A trapped atom with Weyl spin–orbit coupling

A spin-½ particle in three continuum dimensions has H = ½p² + ½r² + ½σ·p + 0.1σ·L, with Pauli matrices σ and ħ = m = 1. Enclose E, the third level of total angular momentum J = 3/2.

Bounds, including intermediate ones, are rounded outwards (lower ones down, upper ones up). Relative gaps and percentages come from the printed numbers.

The oscillator states (n, ℓ) in this sector have ℓ = 1 or 2, and energy 2n + ℓ + 3/2. On them σ·L = 1 and −3. The term in σ·p joins (n, 1) to (n, 2), with the squared element 0.25(n + 5/2), and (n, 2) to (n + 1, 1), with 0.25(n + 1). The sector is a chain with energies aᵢ and bonds bᵢ from i to i + 1:
i | n, ℓ | aᵢ | bᵢ²
0 | 0, 1 | 2.6 | 0.625
1 | 0, 2 | 3.2 | 0.25
2 | 1, 1 | 4.6 | 0.875
3 | 1, 2 | 5.2 | 0.5
4 | 2, 1 | 6.6 | 1.125
5 | 2, 2 | 7.2 | 0.75
6 | 3, 1 | 8.6 | 1.375
7 | 3, 2 | 9.2 | 1
8 | 4, 1 | 10.6 | 1.625
9 | 4, 2 | 11.2 | 1.25

Cutting the chain gives upper bounds. For lower bounds, Cauchy–Schwarz trades each bond b of the tail for shifts −w and −b²/w of its two sites. If the tail then stays above ε, there are at most as many levels below ε as negative pivots dᵢ = aᵢ − ε − bᵢ²/dᵢ₊₁.

Keep 4 sites, with w alternating between 0.24 and 0.4 from b₃ on. Site 4 becomes 6.6 − 0.4 − 0.5/0.24 ≥ 4.116, and site 5 becomes 7.2 − 0.24 − 1.125/0.4 ≥ 4.147. Every two sites these rise by 0.96 and 1.4. At ε = 4.099:
  d₃ = 1.101 − 0.24 ≈ 0.861
  d₂ = 0.501 − 0.875/0.861 ≈ −0.51526
  d₁ = −0.899 + 0.25/0.51526 ≈ −0.4138
  d₀ = −1.499 + 0.625/0.4138 ≈ 0.011
With two negative pivots, E ≥ 4.099. The plain cut at ε = 4.177 has
  d₃ = 1.023
  d₂ = 0.423 − 0.875/1.023 ≈ −0.432327
  d₁ = −0.977 + 0.25/0.432327 ≈ −0.39873
  d₀ = −1.577 + 0.625/0.39873 ≈ −0.0095
With three negative pivots, E ≤ 4.177.

Keep 8 sites, with w alternating between 0.16 and 0.24 from b₇ on. Site 8 becomes 10.6 − 0.24 − 1/0.16 ≥ 4.1100000, and site 9 becomes 11.2 − 0.16 − 1.625/0.24 ≥ 4.2691666. Every two sites these rise by 0.44 and 0.96. At ε = 4.1010949:
  d₇ = 5.0989051 − 0.16 ≈ 4.939
  d₆ = 4.4989051 − 1.375/4.939 ≈ 4.2205
  d₅ = 3.0989051 − 0.75/4.2205 ≈ 2.921201
  d₄ = 2.4989051 − 1.125/2.921201 ≈ 2.1137895
  d₃ = 1.0989051 − 0.5/2.1137895 ≈ 0.8623631
  d₂ = 0.4989051 − 0.875/0.8623631 ≈ −0.5157487
  d₁ = −0.9010949 + 0.25/0.5157487 ≈ −0.416362704
  d₀ = −1.5010949 + 0.625/0.416362704 ≈ 0.00000016
With two negative pivots, E ≥ 4.1010949. The plain cut at ε = 4.1010967 has
  d₇ = 5.0989033
  d₆ = 4.4989033 − 1.375/5.098903 ≈ 4.2292375
  d₅ = 3.0989033 − 0.75/4.2292375 ≈ 2.92156637
  d₄ = 2.4989033 − 1.125/2.92156637 ≈ 2.11383589
  d₃ = 1.0989033 − 0.5/2.11383589 ≈ 0.862366489
  d₂ = 0.4989033 − 0.875/0.862366489 ≈ −0.515746517
  d₁ = −0.9010967 + 0.25/0.515746517 ≈ −0.416362452
  d₀ = −1.5010967 + 0.625/0.416362452 ≈ −0.00000073
With three negative pivots, E ≤ 4.1010967.

In exact arithmetic, with gaps relative to the oscillator energy 1:
sites | first w | lower | upper | relative gap | seconds
3 | 1.2 | 4.03 | 4.80 | 0.77 | 0.03
4 | 0.24 | 4.099 | 4.177 | 0.078 | 0.04
5 | 0.39 | 4.100 | 4.113 | 0.013 | 0.04
6 | 0.18 | 4.10108 | 4.10188 | 8.0e-4 | 0.03
8 | 0.16 | 4.1010949 | 4.1010967 | 1.8e-6 | 0.04
10 | 0.16 | 4.1010949174 | 4.1010949190 | 1.6e-9 | 0.04

The eigenstate's weights on sites 0 to 7 are about 0.0801, 0.2887, 0.2713, 0.3192, 0.0357, 0.0047, 2.0e-4 and 1.1e-5 (uncertified). Second-order perturbation theory from site 2 gives 4.6 + 0.25/1.4 − 0.875/0.6 ≈ 3.320, which is below the best lower bound by 78% of 1.

The lowest level at four values of J:
J | without σ·p | lower | upper
1/2 | 1.5 | 1.14057 | 1.14058
3/2 | 2.6 | 2.01774 | 2.01775
5/2 | 3.7 | 2.90149 | 2.90150
7/2 | 4.8 | 3.78941 | 3.78942
Of these, J = 1/2 is the lowest.